Anisotropic two-photon Rabi model with a Kerr term: which of two sectors lies lower

A doublet (σz = ±1, σ₊ = σ₋† = |↑⟩⟨↓|) couples to an untruncated oscillator a. In units of a's quantum,
H = a†a + 0.5σz + 0.25a†²a² + 0.2(a²σ₊ + a†²σ₋) + 0.25(a†²σ₊ + a²σ₋).
E₁ is the lowest energy among the states that H connects to |0,↑⟩ (no quanta), and E₂ the same for |1,↓⟩. Enclose E₂ − E₁.

Bounds are rounded outwards (lower ones down, upper ones up), and pivots are rounded down. Gaps come from the printed numbers.

First sector. a²σ₋ annihilates |0,↑⟩, and a†²σ₋ and a†²σ₊ alternately generate |0,↑⟩, |2,↓⟩, |4,↑⟩, |6,↓⟩, |8,↑⟩, …. In this chain d(n) = ⟨n|H|n⟩ and β(n) = ⟨n−1|H|n⟩², counting sites from 0.
|4j,↑⟩: d(2j) = 4j + 0.5 + 0.25(4j)(4j−1) = 4j² + 3j + 0.5, β(2j) = 0.0625(4j)(4j−1).
|4j+2,↓⟩: d(2j+1) = (4j+2) − 0.5 + 0.25(4j+2)(4j+1) = 4j² + 7j + 2, β(2j+1) = 0.04(4j+2)(4j+1).
Thus d = 0.5, 2, 7.5, 13, 22.5, 32, 45.5, 59, … and β = 0, 0.08, 0.75, 1.2, 3.5, 3.6, 8.25, 7.28, ….

Second sector. a²σ₊ annihilates |1,↓⟩, and a†²σ₊ and a†²σ₋ alternately generate |1,↓⟩, |3,↑⟩, |5,↓⟩, |7,↑⟩, |9,↓⟩, ….
|4j+1,↓⟩: d(2j) = (4j+1) − 0.5 + 0.25(4j+1)(4j) = 4j² + 5j + 0.5, β(2j) = 0.04(4j+1)(4j).
|4j+3,↑⟩: d(2j+1) = (4j+3) + 0.5 + 0.25(4j+3)(4j+2) = 4j² + 9j + 5, β(2j+1) = 0.0625(4j+3)(4j+2).
Thus d = 0.5, 5, 9.5, 18, 26.5, 39, 51.5, 68, … and β = 0, 0.375, 0.8, 2.625, 2.88, 6.875, 6.24, 13.125, ….

In the second sector, ψ = (50, −7, 1) has Σψ² = 2550 and Σdψ² = 1250 + 245 + 9.5 = 1504.5, and the links subtract 2(350√0.375 + 7√0.8) ≥ 441.1, so ⟨H⟩ ≤ (1504.5 − 441.1)/2550 ≤ 0.418. For any weight q > 0, a link can lower the energy by at most qψ(n)² + (β/q)ψ(n−1)², by a completed square. So H ≥ diag R, with R(n) = d(n) − q(n) − β(n+1)/q(n+1) and q(0) = 0. In the first sector, q(2j) = 1.25(4j) and q(2j+1) = 1.25(4j+2) give
R(2j) = 4j² + 3j + 0.5 − 1.25(4j) − 0.032(4j+1) = 4j² − 2.128j + 0.468,
R(2j+1) = 4j² + 7j + 2 − 1.25(4j+2) − 0.05(4j+3) = 4j² + 1.8j − 0.65.
Beyond site 3, R(n) ≥ R(4) = 12.212 ≥ x = 0.443, so there the pivots of H − x, eliminated inwards by p(n) = d(n) − x − β(n+1)/p(n+1), are at least q(n). From q(4) = 10, rounding down:
p(3): 12.557 − 3.5/10 → 12.207
p(2): 7.057 − 1.2/12.207 → 6.958
p(1): 1.557 − 0.75/6.958 → 1.449
p(0): 0.057 − 0.08/1.449 → 0.001
All are positive, so E₁ ≥ 0.443 > 0.418 ≥ E₂.

Conversely, for E₁, ψ = (50, −10, 1) has Σψ² = 2601 and Σdψ² = 1250 + 200 + 7.5 = 1457.5, and the links subtract 2(500√0.08 + 10√0.75) ≥ 300.1, so ⟨H⟩ ≤ (1457.5 − 300.1)/2601 ≤ 0.445. For E₂, q(2j) = 1.6(4j+1) and q(2j+1) = 2(4j+3) give, for n ≥ 1,
R(2j) = 4j² + 5j + 0.5 − 1.6(4j+1) − 0.03125(4j+2) = 4j² − 1.525j − 1.1625,
R(2j+1) = 4j² + 9j + 5 − 2(4j+3) − 0.025(4j+4) = 4j² + 0.9j − 1.1.
Beyond site 3, R(n) ≥ R(4) = 11.7875 ≥ x = 0.415, and from q(4) = 14.4:
p(3): 17.585 − 2.88/14.4 → 17.385
p(2): 9.085 − 2.625/17.385 → 8.934
p(1): 4.585 − 0.8/8.934 → 4.495
p(0): 0.085 − 0.375/4.495 → 0.001
Hence 0.025 ≤ E₁ − E₂ ≤ 0.445 − 0.415 = 0.03.

With more digits, and the two gaps' sum relative to the splitting of about 0.0282:
last site kept | E₁ | E₂ | both gaps/splitting | decided | time
1 | [0.4431, 0.4485] | [0.4163, 0.4182] | 0.26 | yes | 8 ms
2 | [0.444695, 0.444787] | [0.416546, 0.416581] | 0.0045 | yes | 7 ms
3 | [0.4447308, 0.4447325] | [0.41655328, 0.41655360] | 7.2e-5 | yes | 7 ms
So −0.0281793 ≤ E₂ − E₁ ≤ −0.0281772 from the last row, against 0 without the coupling. The last row's upper states have ⟨a†a⟩ ≈ 0.0758 and ⟨σz⟩ ≈ 0.926, against ⟨a†a⟩ ≈ 1.04 and ⟨σz⟩ ≈ −0.964 (uncertified).

With the couplings scaled by λ:
λ | E₂ − E₁
0.25 | [−0.00187, −0.00186]
0.5 | [−0.00739, −0.00738]
0.75 | [−0.0164, −0.0163]
1 | [−0.0282, −0.0281]
1.25 | [−0.0425, −0.0424]
1.5 | [−0.0583, −0.0582]
2 | [−0.0908, −0.0907]